Two qubits with antisymmetric exchange, and one mode with bond coupling

With Pauli matrices X, Y, Z and an untruncated oscillator a, in units of a's quantum,
H = 0.5(Z₁ + Z₂) + X₁Z₂ − Z₁X₂ + a†a + 0.5(X₁Z₂ − Z₁X₂)(a + a†).
Bound the ground energy E from below, by sums of squares and by constraints on the ground state's moments.

Bounds are rounded outwards (lower ones down, upper ones up). Gaps and percentages come from the printed numbers.

H is real. A Ritz state with up to 12 quanta gives E ≤ −3.13084962, which is S ≈ 0.895 below the uncoupled level at −2.236. Dropping the square A†A with A = 0.5(X₁Z₂ − Z₁X₂) + a leaves −0.5 + 0.5(Z₁ + Z₂) + X₁Z₂ − Z₁X₂ + 0.5Y₁Y₂, so E ≥ −3.1643, a gap of 0.037 S.

Any other squares A†A may be dropped too, if what remains acts on the qubits alone. Letting A combine a, a† and qubit operators of the same symmetry gives −3.1320, closing 97% of that gap. Further terms in A, the best pair first, with the runners-up in brackets:
Y₁Y₂a and Y₁Y₂a†: −3.130879, 99.9% closed (in their place, the pair with X₁Z₂a would reach about −3.130905 and that with Z₁X₂a −3.130905).

Allowing every A that is linear in the oscillator is the same as minimizing ⟨H⟩ over moments of degree 2 with all ⟨A†A⟩ ≥ 0, and gives −3.13084977. An eigenstate also has ⟨[H, O]⟩ = 0.
A ground state has ⟨O†[H, O]⟩ ≥ 0 as well, since O cannot lower its energy. One case limits the fourth moment:
O = a²: ⟨X₁Z₂a†²a − Z₁X₂a†²a + 2a†²a²⟩ ≤ 0.

In the table O runs over the products whose commutator fits the degree, and ⟨Oᵢ†[H, Oⱼ]⟩ is a positive matrix. A row keeps the bound from a subset of its constraints if that came out higher.
constraints | moments | lower bound | gap/S | time
degree 2: squares | 51 | −3.13084977 | 1.7e-7 | 20 ms
and [H, O] | 51 | −3.13084967 | 5.6e-8 | 20 ms
and O†[H, O] | 51 | −3.13084967* | 5.6e-8 | 60 ms
degree 4: squares alone | 125 | −3.13084977 | 1.7e-7 | 50 ms
and O†[H, O] for O = a² | 125 | −3.13084965 | 3.4e-8 | 70 ms
and [H, O] | 125 | −3.13084964 | 2.2e-8 | 80 ms
and O†[H, O] | 125 | −3.13084964* | 2.2e-8 | 0.2 s
*Proved, but the solver was too inaccurate to tell whether these constraints give more.
Squares of degree 4 alone gain nothing, as their quartic terms cannot cancel. The solver's residuals are bounded with the ground state's ‖aᵏψ‖ ≤ 1, which follows from taking those powers for O. Maximizing ⟨H⟩ under the last row's constraints gives E ≤ −3.1308496 with no trial state.

With ⟨H⟩ held below the Ritz bound, the sixth row encloses these moments of the equal mixture of ground states:
moment | first row's optimum (uncertified) | proved
⟨Z₁⟩ | −0.259 | [−0.2592, −0.2591]
⟨Z₂⟩ | −0.259 | [−0.2592, −0.2591]
⟨X₁Z₂⟩ | −0.964 | [−0.9642, −0.9641]
⟨Z₁X₂⟩ | 0.964 | [0.9641, 0.9642]
⟨X₁Z₂a⟩ | −0.937 | [−0.9375, −0.9374]
⟨Z₁X₂a⟩ | 0.937 | [0.9374, 0.9375]
⟨a²⟩ | 0.937 | [0.9374, 0.9375]
⟨a†a⟩ | 0.931 | [0.9313, 0.9314]